Ground-state bootstrap of three planar rotors with nematic coupling

The angles φⱼ have period 2π, and nⱼ = −i ∂/∂φⱼ has no cut-off. H = n₁² + n₂² + n₃² + V, with
  V = 4 cos φ₁ + 4 cos φ₂ + 4 cos φ₃ − 4 cos(2φ₁ − 2φ₃) − 4 cos(2φ₁ − 2φ₂) − 4 cos(2φ₂ − 2φ₃).
Bound the ground energy E₀ on both sides.

Bounds, including derived ones, are rounded outwards (lower ones down, upper ones up). Gaps and growth factors come from the printed numbers, and keep two significant digits.

The ground state is invariant under (φ₁, φ₂, φ₃) → (−φ₁, −φ₂, −φ₃), (φ₂, φ₃) → (φ₃, φ₂) and (φ₁, φ₂) → (φ₂, φ₁). For an angle θ, write i[H, θ] = 2κm with [θ, m] = i, and V′ = i[m, V]. The stationarity of m sin tθ is the recursion 2κt⟨m cos tθ m⟩ = ⟨V′ sin tθ⟩ − ½κt³⟨cos tθ⟩. For instance, at t = 1:
  θ = 2φ₁ − 2φ₃: κ = 8, m = 0.25n₁ − 0.25n₃, V′ = −sin φ₁ + sin φ₃ + 4 sin(2φ₁ − 2φ₃) + 2 sin(2φ₁ − 2φ₂) + 2 sin(2φ₂ − 2φ₃)
    ⟨m cos θ m⟩ = (4 − ⟨cos(2φ₁ − φ₃)⟩ − ⟨cos(φ₁ − 2φ₃)⟩ − 8⟨cos(2φ₁ − 2φ₃)⟩ + 2⟨cos(2φ₁ − 2φ₂)⟩ + 2⟨cos(2φ₂ − 2φ₃)⟩ + ⟨cos(3φ₁ − 2φ₃)⟩ + ⟨cos(2φ₁ − 3φ₃)⟩ − 4⟨cos(4φ₁ − 4φ₃)⟩ − 2⟨cos(4φ₁ − 2φ₂ − 2φ₃)⟩ − 2⟨cos(2φ₁ + 2φ₂ − 4φ₃)⟩)/32
  θ = φ₁: κ = 1, m = n₁, V′ = −4 sin φ₁ + 8 sin(2φ₁ − 2φ₃) + 8 sin(2φ₁ − 2φ₂)
    ⟨m cos θ m⟩ = −1 − 0.25⟨cos φ₁⟩ + ⟨cos 2φ₁⟩ + 2⟨cos(φ₁ − 2φ₃)⟩ + 2⟨cos(φ₁ − 2φ₂)⟩ − 2⟨cos(3φ₁ − 2φ₃)⟩ − 2⟨cos(3φ₁ − 2φ₂)⟩

For a real periodic F, H is the local energy ε = (H exp F)/exp F plus a positive form in the operators ∂ⱼ − ∂ⱼF. Take
  F = −1.4 cos φ₁ − 1.4 cos φ₂ − 1.4 cos φ₃ + 0.3 cos(2φ₁ − 2φ₃) + 0.3 cos(2φ₁ − 2φ₂) + 0.3 cos(2φ₂ − 2φ₃)
  ∂₁F = 1.4 sin φ₁ − 0.6 sin(2φ₁ − 2φ₃) − 0.6 sin(2φ₁ − 2φ₂)
  ∂₂F = 1.4 sin φ₂ + 0.6 sin(2φ₁ − 2φ₂) − 0.6 sin(2φ₂ − 2φ₃)
  ∂₃F = 1.4 sin φ₃ + 0.6 sin(2φ₁ − 2φ₃) + 0.6 sin(2φ₂ − 2φ₃)
  ε = −4.02 + 2.6 cos φ₁ + 2.6 cos φ₂ + 2.6 cos φ₃ + 0.98 cos 2φ₁ + 0.98 cos 2φ₂ + 0.98 cos 2φ₃ + 0.84 cos(2φ₁ − φ₃) + 0.84 cos(2φ₁ − φ₂) + 0.84 cos(φ₁ − 2φ₃) + 0.84 cos(φ₁ − 2φ₂) + 0.84 cos(2φ₂ − φ₃) + 0.84 cos(φ₂ − 2φ₃) − 1.96 cos(2φ₁ − 2φ₃) − 1.96 cos(2φ₁ − 2φ₂) − 1.96 cos(2φ₂ − 2φ₃) − 0.84 cos(3φ₁ − 2φ₃) − 0.84 cos(3φ₁ − 2φ₂) − 0.84 cos(2φ₁ − 3φ₃) − 0.84 cos(2φ₁ − 3φ₂) − 0.84 cos(3φ₂ − 2φ₃) − 0.84 cos(2φ₂ − 3φ₃) + 0.36 cos(4φ₁ − 4φ₃) + 0.36 cos(4φ₁ − 2φ₂ − 2φ₃) + 0.36 cos(4φ₁ − 4φ₂) + 0.36 cos(2φ₁ + 2φ₂ − 4φ₃) + 0.36 cos(2φ₁ − 4φ₂ + 2φ₃) + 0.36 cos(4φ₂ − 4φ₃)
A sum of squares proves ε ≥ −14.7, so E₀ ≥ −14.7.

At level L, an operator O combines products of up to L of V's exponentials, and of up to L − 1 with one nⱼ. Every state has ⟨O†O⟩ ≥ 0, and the ground state is stationary and has ⟨O†[H, O]⟩ ≥ 0 too. The least and greatest ⟨H⟩ that they allow bound E₀, by exactly checked semidefinite duals. The gap is from the lower bound to the best trial energy, relative to the zero-point energy, E₀ − min V ≈ 10.5.

L | operators | lower, from ⟨O†O⟩ alone | lower | upper | gap | seconds
1 | 16 | −14.83 | −14.48 | none | 0.097 | 0.2
2 | 118 | −13.46168 | −13.46113 | −4.32 | 4.0×10⁻⁵ | 6

Trial states give E₀ ≤ −12.74 (a product state) and E₀ ≤ −13.46071 (all |nⱼ| ≤ 9). With constraints left out at level 2:

restriction | lower | distance from the best trial energy grows by
no exponential multiplies an nⱼ | −13.475 | ×34
only multiples of one term's angle | −13.484 | ×55
no product of two exponentials | −13.516 | ×130
no new operator uses 2φ₁ − 2φ₃, 2φ₁ − 2φ₂ or 2φ₂ − 2φ₃ | −13.498 | ×89
no new operator uses φ₁, φ₂ or φ₃ | −13.61 | ×360

The constraints bound other means too. The last two columns are uncertified.

mean of | certified at level 2, with ⟨H⟩ ≤ the trial energy | an optimum of ⟨O†O⟩ ≥ 0 at level 1 | product state
cos(2φ₁ − 2φ₂) | [0.60917, 0.60974] | 0.63 | 0.54
cos φ₁ | [−0.90098, −0.90057] | −0.89 | −0.93
n₁² | [1.5526, 1.5555] | 1.16 | 1.61
n₁n₂ | [−0.4424, −0.4410] | −0.28 | 0 within 10⁻⁴

O = −sin φ₁ − sin φ₂ − sin φ₃ has zero mean, ⟨O[H, O]⟩ ≤ 2.491 and ⟨O²⟩ ≥ 0.91, so E₁ − E₀ ≤ 2.738 (diagonalization gives 2.683). The harmonic approximation min V + ½Σω, with min V ≈ −24 and ω ≈ 2.83, 10.20, 10.20, gives −12.385, which is provably too high.